Exact dimer ground states of a spin-(1, 1, ½) chain with one dimer and a lone spin per cell

Each cell n ∈ ℤ has spins aₙ, bₙ and cₙ of lengths 1, 1 and ½ (ħ = 1), in that order. With Tₙ = aₙ + bₙ,

H = D + λV, D = Σₙ 0.5 Tₙ², V = Σₙ [bₙ·Tₙ₊₁ + cₙ·Tₙ₊₁ + 2 cₙ·Tₙ].

Singlets on these dimers have energy 0. Bracket the range −λ₋ ≤ λ ≤ λ₊ in which no state is lower.

Bounds are rounded outwards (lower ones down, upper ones up), but values after ≈ are rounded to the nearest. Percentages come from the printed bounds.

If C is a spin, or a sum of spins, outside a dimer of total spin T, and has length at most ℓ, then −r T²/2 ≤ C·T ≤ ℓ T²/2, with r = 1 for ℓ = ½ and ℓ + 1 otherwise, the triplet being the worst case. H ≥ 0 as long as each dimer's term in D pays for its terms in λV.

For λ > 0, the terms of V, grouped by dimer, obey (bₙ₋₁ + cₙ₋₁ + cₙ)·Tₙ + cₙ·Tₙ ≥ −(3 + 1) Tₙ²/2, so λ₊ ≥ 1/4. H is also the sum of the translates of

0.5 T₂² + λ[b₁·T₂ + c₁·T₂ + 2 c₂·T₂],

which on b₁…c₂ first turns negative at |λ| = 0.3333 for total spin 0, 0.2597 for 1, 0.6667 for 2 and 4.3723 for 3 (and no sooner for any other), so λ₊ ≥ 0.259.

Any state with ⟨λV⟩ < 0 wins once |λ| > ⟨D⟩/|⟨V⟩|. Trial states that gained little or nothing are left out. As a product state that repeats every two cells, couple b₁ + c₁ (spin 3/2) with a₁ to total spin ½, pointing up, so that ⟨a₁·b₁⟩ = −5/3, ⟨a₁·c₁⟩ = −5/6, ⟨bᶻ₁⟩ = 5/9, ⟨cᶻ₁⟩ = 5/18 and ⟨aᶻ₁⟩ = −1/3; likewise b₂ + c₂ with a₂, pointing down. Per cell this has ⟨D⟩ = 1/3 and ⟨V⟩ = −23/27, so λ₊ ≤ 9/23 ≈ 0.3913. The best state of a finite run, with singlets and unpolarized lone spins elsewhere, gives λ₊ ≤ 1/3 on c₁…c₂ (total spin 0), 0.2912 on a₁…c₂ (0), 0.2893 on c₁…c₃ (½) and 0.2864 on a₁…c₃ (½). Matrix-product states of bond dimension χ give λ₊ ≤ 0.3878/1.3569 ≤ 0.2858 (χ = 16). Sharing each term among its copies in a cluster, equally or optimally, gives these lower bounds on λ₊:

best cluster tried of each length | equal shares | optimized | short of 0.2858 by | time
b₁…c₂ | 0.259 | 0.259 | 9.4% | 0.03 s
b₁…a₃ | 0.259 | 0.259 | 9.4% | 0.03 s
b₁…b₃ | 0.173 | 0.2761 | 3.4% | 0.1 s
b₁…c₃ | 0.259 | 0.2765 | 3.3% | 0.3 s
a₁…c₃ | 0.233 | 0.2768 | 3.1% | 3 s

So 0.2768 ≤ λ₊ ≤ 0.2858. The lower bound comes from the row a₁…c₃, and the upper from the state with χ = 16, by separate certificates that are not printed.

For λ < 0, the terms of −V, grouped by dimer, obey −(bₙ₋₁ + cₙ₋₁ + cₙ)·Tₙ − cₙ·Tₙ ≥ −(2 + 1/2) Tₙ²/2, so λ₋ ≥ 2/5. H is also the sum of the translates of

0.225 T₁² + 0.275 T₂² + λ[b₁·T₂ + c₁·T₂ + 2 c₁·T₁],

which on a₁…b₂ first turns negative at |λ| = 0.4456 for total spin 3/2, 0.4427 for 5/2, 0.5429 for 7/2 and 0.6000 for 9/2 (and no sooner for any other), so λ₋ ≥ 0.442.

As a product state that repeats every cell, point a₁, b₁, c₁ up. Per cell this has ⟨D⟩ = 3 and ⟨V⟩ = 5, so λ₋ ≤ 3/5. Finite runs give λ₋ ≤ 0.5035 on a₁…c₂ (total spin 2), 0.4865 on c₁…c₃ (5/2) and 0.4691 on a₁…c₃ (5/2). Matrix-product states give λ₋ ≤ 1.1246/2.4223 ≤ 0.4643 (χ = 4), 0.7888/1.7275 ≤ 0.4567 (χ = 8) and 0.6679/1.4700 ≤ 0.4544 (χ = 16). The shares printed above for a₁…b₂ are rounded, so its optimized bound below is higher. Clusters give these lower bounds on λ₋:

best cluster tried of each length | equal shares | optimized | short of 0.4544 by | time
a₁…b₂ | 0.422 | 0.443 | 2.5% | 0.03 s
c₁…b₃ | 0.3999 | 0.443 | 2.5% | 0.05 s
c₁…c₃ | 0.365 | 0.443 | 2.5% | 0.08 s
a₁…b₃ | 0.335 | 0.4485 | 1.3% | 0.7 s
a₁…c₃ | 0.366 | 0.4486 | 1.3% | 4 s

So 0.4486 ≤ λ₋ ≤ 0.4544. The lower bound comes from the row a₁…c₃, and the upper from the state with χ = 16, by separate certificates that are not printed.